Weighted clusters for the spin-1/2 Heisenberg model on a bond-depleted face-centred cubic lattice, J = (0.3, 1, 0.3, 0.5)

Spins 1/2 sit on an infinite face-centred cubic lattice with 1/6 of its bonds removed. Its 3D cell has two sites (A1, A2), and A2(−1,1,0) is A2 shifted by (−1,1,0) cells. Each cell's ten bonds form four symmetry classes:
class 1, J₁ = 0.3: A1–A2, A1–A2(−1,1,0), A1–A2(1,0,1), A1–A2(0,1,1) (making sheets)
class 2, J₂ = 1: A1–A1(1,0,0), A2–A2(0,1,0) (making chains)
class 3, J₃ = 0.3: A1–A1(1,−1,0), A2–A2(1,−1,0) (making chains)
class 4, J₄ = 0.5: A1–A2(0,1,0), A1–A2(0,0,1) (making chains)
H = Σ J Sᵢ·Sⱼ counts each bond once, with ħ = 1. Bound the ground-state energy per site, e.

Bounds are rounded outwards (lower ones down, upper ones up). Unless stated otherwise, gaps and percentages come from the printed numbers.

Let c₁, c₂, c₃, c₄ be the means of ⟨S·S⟩ over each class. Then e = 0.6 c₁ + c₂ + 0.3 c₃ + 0.5 c₄. Adding angular momenta shows 2c₂ ≥ −1 on a two-arm star (A1, A1(1,0,0), A1(−1,0,0)), 2c₂ + 2c₃ ≥ −3/2 on a four-arm star (A1, A1(1,0,0), A1(−1,0,0), A1(1,−1,0), A1(−1,1,0)), 4c₁ + 2c₂ ≥ −2 on a six-arm star (A1, A2, A1(1,0,0), A1(−1,0,0), A2(−1,1,0), A2(1,0,1), A2(0,1,1)) and c₁ + c₂ + c₄ ≥ −3/4 on a triangle (A1, A2, A2(0,1,0)). Multiplying by 0.075, 0.15, 0.025 and 0.5 and summing gives e ≥ −0.7250.

Any state bounds e from above. These repeat a unit along the given cell vectors, perhaps with commuting or disjoint gates on top, so that interval arithmetic can evaluate them on the infinite lattice.
optimized unit | repeated by | e ≤
eight unentangled spins | (2,0,0) (1,−1,1) (0,2,0) | −0.3406
eight spins with 40 commuting gates exp(−iθSᶻSᶻ), one a bond, in local axes | (2,0,0) (1,−1,1) (0,2,0) | −0.4633
two 10-site clusters | (2,1,1) (2,−2,0) (1,1,−1) | −0.4436
one 16-site cluster joined by four 4-site gates | (3,−2,0) (1,1,1) (0,1,−1) | −0.4565

For Anderson's cluster bound, spread one cell's total couplings, 1.2 for c₁, 2 for c₂, 0.6 for c₃ and 1 for c₄, over the matching terms in a cluster, to make an operator W. Averaged over its symmetry copies, ⟨W⟩ = 2e in the ground state, so e ≥ λ/2 for its lowest eigenvalue λ. The weights can be tuned, and other terms added with weights that cancel over equivalent places, since neither changes that average. These are five of 46 clusters tried with tuned weights, each the best trade-off of bound and simplicity in its size range, except III, picked as a weaker contrast:
I, a class-2 bond with four of its 16 neighbours: A1, A1(1,0,0), A2(0,1,0), A2(1,0,1), A1(0,1,0), A1(1,−1,0)
II, a class-4 bond with six of its 16 neighbours: A1, A2(0,1,0), A2, A1(1,0,0), A1(0,1,0), A2(−1,1,0), A1(−1,0,0), A2(0,2,0)
III, a square with six of its 22 neighbours: A1, A2, A1(0,−1,0), A2(0,0,1), A1(−1,0,0), A1(1,−1,0), A2(−1,1,0), A2(1,−1,1), A2(−1,0,0), A2(1,0,1)
IV, A1 with its ten neighbours: A1, A1(1,−1,0), A1(−1,1,0), A2(−1,1,0), A2(1,0,1), A2, A2(0,1,1), A1(1,0,0), A1(−1,0,0), A2(0,1,0), A2(0,0,1)
V, A1 with its ten neighbours and two further sites: A1, A1(1,−1,0), A1(−1,1,0), A2(−1,1,0), A2(1,0,1), A2, A2(0,1,1), A1(1,0,0), A1(−1,0,0), A2(0,1,0), A2(0,0,1), A1(0,1,0), A1(0,−1,0)

The table has certified lower bounds on e, with the number of free weights in brackets. The gap is from a row's best bound to the best trial state's energy, relative to that energy's magnitude, 0.4633.
cluster | sites | bonds by class | equal weights | tuned weights | added pair terms | added four-site terms | gap | seconds
I | 6 | 4+1+2+2 | −1.0021 | −0.7729 (1) | none free | none free | 67% | <0.1
II | 8 | 4+4+2+3 | −0.7276 | −0.6724 (3) | −0.6681 (4) | none free | 44% | 0.2
III | 10 | 10+4+4+4 | −0.8044 | −0.7712 (7) | −0.7709 (9) | −0.7709 (27) | 66% | 0.7
IV | 11 | 10+4+4+4 | −0.7901 | −0.5685 (7) | −0.5668 (11) | −0.5658 (26) | 22% | 1
V | 13 | 12+6+6+6 | −0.7490 | −0.5665 (11) | −0.5597 (20) | not run | 21% | 4
On V, tuned weights close 64% of the gap from −0.7490 and added pair terms 2.4%. The 8 sites of II beat the 10 of III by 0.1028.

Number the sites of V from 1 to 13. Each row's terms share its weight evenly.
for | terms | equal weight | mean in a ground state of that W | tuned weight
c₁ | 1–4, 1–5 | 0.2 | 0.175 | 0.424
c₁ | 1–6, 1–7 | 0.2 | −0.031 | 0.275
c₁ | 2–5, 3–4 | 0.2 | −0.176 | 0.051
c₁ | 2–6, 3–7 | 0.2 | 0.053 | 0.086
c₁ | 8–10, 9–11 | 0.2 | −0.080 | 0.387
c₁ | 10–12, 11–13 | 0.2 | −0.021 | −0.023
c₂ | 1–8, 1–9 | 2/3 | −0.469 | 1.901
c₂ | 2–13, 3–12 | 2/3 | −0.691 | 0.043
c₂ | 6–10, 7–11 | 2/3 | −0.722 | 0.056
c₃ | 1–2, 1–3 | 0.2 | −0.132 | 0.64
c₃ | 4–6, 5–7 | 0.2 | −0.116 | 0.003
c₃ | 8–12, 9–13 | 0.2 | −0.156 | −0.043
c₄ | 1–10, 1–11 | 1/3 | 0.033 | 0.768
c₄ | 4–9, 5–8 | 1/3 | −0.402 | 0.225
c₄ | 6–13, 7–12 | 1/3 | −0.070 | 0.007
Equal weights let c₂ be −0.722 on 6–10 but −0.469 on the equivalent 1–8. Tuning gives these two terms the weights 0.028 and 0.95, and both means become −0.452 in a mixture of the tuned W's lowest states. For total Sᶻ = 1/2, 3/2, 5/2, 7/2, 9/2, W's lowest levels are −1.1330, −1.1329, −1.1329, −1.1325, −1.1314, and no other sector goes below the least of them. With these rounded weights, interval Cholesky factorization proves W ≥ −1.1330, so e ≥ −0.5665.

That optimum still tells apart operators that the lattice makes equivalent. Added terms equalize the sets (a), (b) and (c) in turn, each the best of up to four tried, using six of the nine further free weights.
set | added terms | mean just before its turn | weight
(a) | S·S on 1–12, 1–13 | 0.155 | −0.362
(a) | S·S on 2–8, 3–9 | 0.186 | 0.325
(a) | S·S on 4–10, 5–11 | 0.176 | 0.037
(b) | S·S on 2–10, 3–11 | 0.135 | 0.012
(b) | S·S on 2–11, 3–10 | 0.070 | −0.025
(b) | S·S on 4–13, 5–12 | −0.083 | −0.064
(b) | S·S on 6–9, 7–8 | 0.090 | 0.077
(c) | S·S on 8–11, 9–10 | 0.020 | 0.098
(c) | S·S on 10–13, 11–12 | −0.051 | −0.098
The 15 earlier weights are now 0.58, 0.308, 0.073, 0.035, 0.24, −0.036, 1.9, 0.042, 0.058, 0.715, 0.02, −0.135, 0.764, 0.268, −0.032. With this rounding, W ≥ −1.1212, so e ≥ −0.5606, a gain of 0.0059. With unrounded weights, the three steps bring 30%, 45% and 25% of the gain. The table's −0.5597 comes from a separate certificate, with all 20 free weights tuned to seven decimals.

The best lower bound is the table's entry for V with added pair terms, whose certificate isn't printed. So −0.5597 ≤ e ≤ −0.4633, which is 0.1227 to 0.2191 below the unentangled state's −0.3406. Diagonalizing 20 sites with periods (3,−2,1) (2,1,0) (1,−1,−1) gives an uncertified −0.4903.
uncertified mean | optimum of cluster V | best trial state | difference × coefficient in e
c₁ | −0.0245 | −0.0031 | 0.0128
c₂ | −0.4444 | −0.3802 | 0.0642
c₃ | −0.1978 | −0.2037 | −0.0018
c₄ | −0.0824 | −0.0402 | 0.0211
The last column adds up to 0.0963, which differs from cluster V's gap of 0.0964 owing to rounding.

Retuning cluster V, without added terms, at other values of J₃ gives these bounds, beside its uncertified means:
J₃ | e ≥ | c₁ | c₂ | c₃ | c₄
−0.3 | −0.5753 | −0.08 | −0.46 | 0.18 | −0.03
−0.1 | −0.5410 | −0.07 | −0.47 | 0.15 | −0.02
0.1 | −0.5356 | −0.04 | −0.47 | −0.10 | −0.05
0.5 | −0.6137 | −0.01 | −0.42 | −0.27 | −0.10
0.7 | −0.6734 | −0.01 | −0.39 | −0.32 | −0.11
1.1 | −0.8183 | −0.004 | −0.33 | −0.39 | −0.12
Used as a trial state at another J₃, the original ground state has energy e + (c₃)(J₃ − 0.3), which can't be below that row's bound. Since e ≤ −0.4633, J₃ = 1.1 gives c₃ ≥ (−0.8183 + 0.4633)/0.8 ≥ −0.444 and J₃ = −0.3 gives c₃ ≤ (−0.5753 + 0.4633)/(−0.6) ≤ 0.187.